A particle in an undecomino with two partitions

· · A · ·
B C D E F
G H I J K

A to K are unit squares. Walls of zero thickness stand between B and C and between D and E. Bound the lowest eigenvalue λ of the continuum −∇² in the lettered region, with ψ = 0 on its walls. How much does λ rise when one square is removed?

Bounds, including those on each rise, are rounded outwards (lower ones down, upper ones up). Gaps and rises come from the printed bounds.

Enlarging the region lowers λ, so the enclosing 5×3 box gives λ ≥ π²(1/25 + 1/9) ≥ 1.491. Rounding it into a disc of the same area 11 also lowers it (Faber–Krahn), so λ ≥ 2.4048²π/11 ≥ 1.651. Along a wall-to-wall chord of length ℓ, the kinetic energy is at least π²/ℓ² per unit probability. Summed over the axis-parallel chords through a point, 1/ℓ² is 1/25 + 1/9 = 34/225 in I; 1/25 + 1/4 = 29/100 in G, H, J and K; 1/9 + 1/4 = 13/36 in D; 1/4 + 1/4 = 1/2 in C, E and F; 1/9 + 1 = 10/9 in A; 1/4 + 1 = 5/4 in B. So λ ≥ 34π²/225 ≥ 1.491.

The inscribed 2×2 rectangle CDHI gives λ ≤ π²/2 ≤ 4.935. A better trial state mixes the normalized ground states of four rectangles, each extended by zero: u₁ on CDHI (2×2, level 4.935), u₂ on EFJK (2×2, level 4.935), u₃ on GHIJK (5×1, level 10.27) and u₄ on ADI (1×3, level 10.97). Where they overlap, (∫uᵢuⱼ, ∫∇uᵢ·∇uⱼ) is (0.442, 1.27) for u₁u₃; (0.486, 1.74) for u₁u₄; (0.273, 0.784) for u₂u₃; (0.202, 0.302) for u₃u₄. These are rounded to the safe side, and ψ = 10u₁ + 5u₂ + 2u₃ + u₄ has ∫ψ² ≥ 163.668 and ∫|∇ψ|² ≤ 771.413, so λ ≤ 4.714.

Hersch's method gives each shared edge its own number p, and adds p∫ψ² over that edge to the energy on one side and −p∫ψ² on the other, which changes nothing in total. Each square then separates into intervals with these Robin coefficients at their ends (∞ at walls), and λ is at least the lowest square's level. The table gives each interval's two coefficients and its ground state, with rounded constants and coordinates measured within the square, and adds up the exact levels, each rounded down.

square | x ends: ground state | y ends: ground state | level ≥
A | (∞, ∞): sin(πx) | (−2.5, ∞): sinh(2.46(1−y)) | 9.86 − 6.08 = 3.78
B | (∞, ∞): sin(πx) | (−2.5, ∞): sinh(2.46(1−y)) | 9.86 − 6.08 = 3.78
C | (∞, −0.3): sin(1.35x) | (−0.2, ∞): sin(1.43(1−y)) | 1.82 + 2.05 = 3.87
D | (0.3, ∞): sin(1.74(1−x)) | (−0.4, 2.5): sin(0.797(1−y) + 0.31) | 3.03 + 0.63 = 3.66
E | (∞, 0.6): sin(1.88x) | (−0.9, ∞): sin(0.542(1−y)) | 3.53 + 0.29 = 3.82
F | (−0.6, ∞): sin(1.05(1−x)) | (0.1, ∞): sin(1.63(1−y)) | 1.10 + 2.66 = 3.76
G | (∞, −1.5): sinh(1.29x) | (∞, 2.5): sin(2.38y) | −1.66 + 5.66 = 4.00
H | (1.5, −0.1): sin(0.914x + 0.55) | (∞, 0.2): sin(1.69y) | 0.83 + 2.85 = 3.68
I | (0.1, 0.4): cos(0.679x − 0.15) | (∞, 0.4): sin(1.79y) | 0.46 + 3.20 = 3.66
J | (−0.4, 0.4): exp(−0.4x) | (∞, 0.9): sin(1.99y) | −0.16 + 3.97 = 3.81
K | (−0.4, ∞): sin(1.26(1−x)) | (∞, −0.1): sin(1.50y) | 1.59 + 2.26 = 3.85

Hence λ ≥ 3.66, set by D and I. Subdividing tightens this. Each row below uses the optimal p on its grid for the lower bound, and Rayleigh–Ritz with piecewise biquadratic functions for the upper one. Graded parts grow as 1:3:5:… from both ends.

parts per side | numbers p | functions | lower | upper | gap/upper | time
1 | 12 | 25 | 3.74 | 4.33 | 14% | 8 ms
2 equal | 68 | 137 | 3.90 | 4.24 | 8.0% | 20 ms
4 equal | 312 | 625 | 4.02 | 4.20 | 4.3% | 40 ms
8 equal | 1328 | 2657 | 4.089 | 4.178 | 2.1% | 0.1 s
8 graded | 1328 | 2657 | 4.127 | 4.166 | 0.94% | 0.1 s
16 graded | 5472 | 10945 | 4.150 | 4.163 | 0.31% | 0.8 s

The certificate's 3.66 closes 80% of the gap between Faber–Krahn's 1.651 and the upper bound 4.163.

Removing a square can only raise λ. The same method encloses the new level, here for seven of the squares, favouring the well-occupied ones, beside the (uncertified) probability that each held before. Rises are measured from [4.150, 4.163].

removed | probability | lower | upper | rise
A | 0.5% | 4.274 | 4.293 | 2.6% to 3.5%
C | 17% | 4.623 | 4.634 | 11% to 12%
D, which cuts off A | 21% | 4.694 | 4.699 | 12% to 14%
E | 3.9% | 4.268 | 4.282 | 2.5% to 3.2%
F | 2.7% | 4.220 | 4.238 | 1.3% to 2.2%
H, which cuts off BG | 20% | 4.633 | 4.644 | 11% to 12%
I, which cuts off EFJK | 23% | 4.934 | 4.935 | 18% to 19%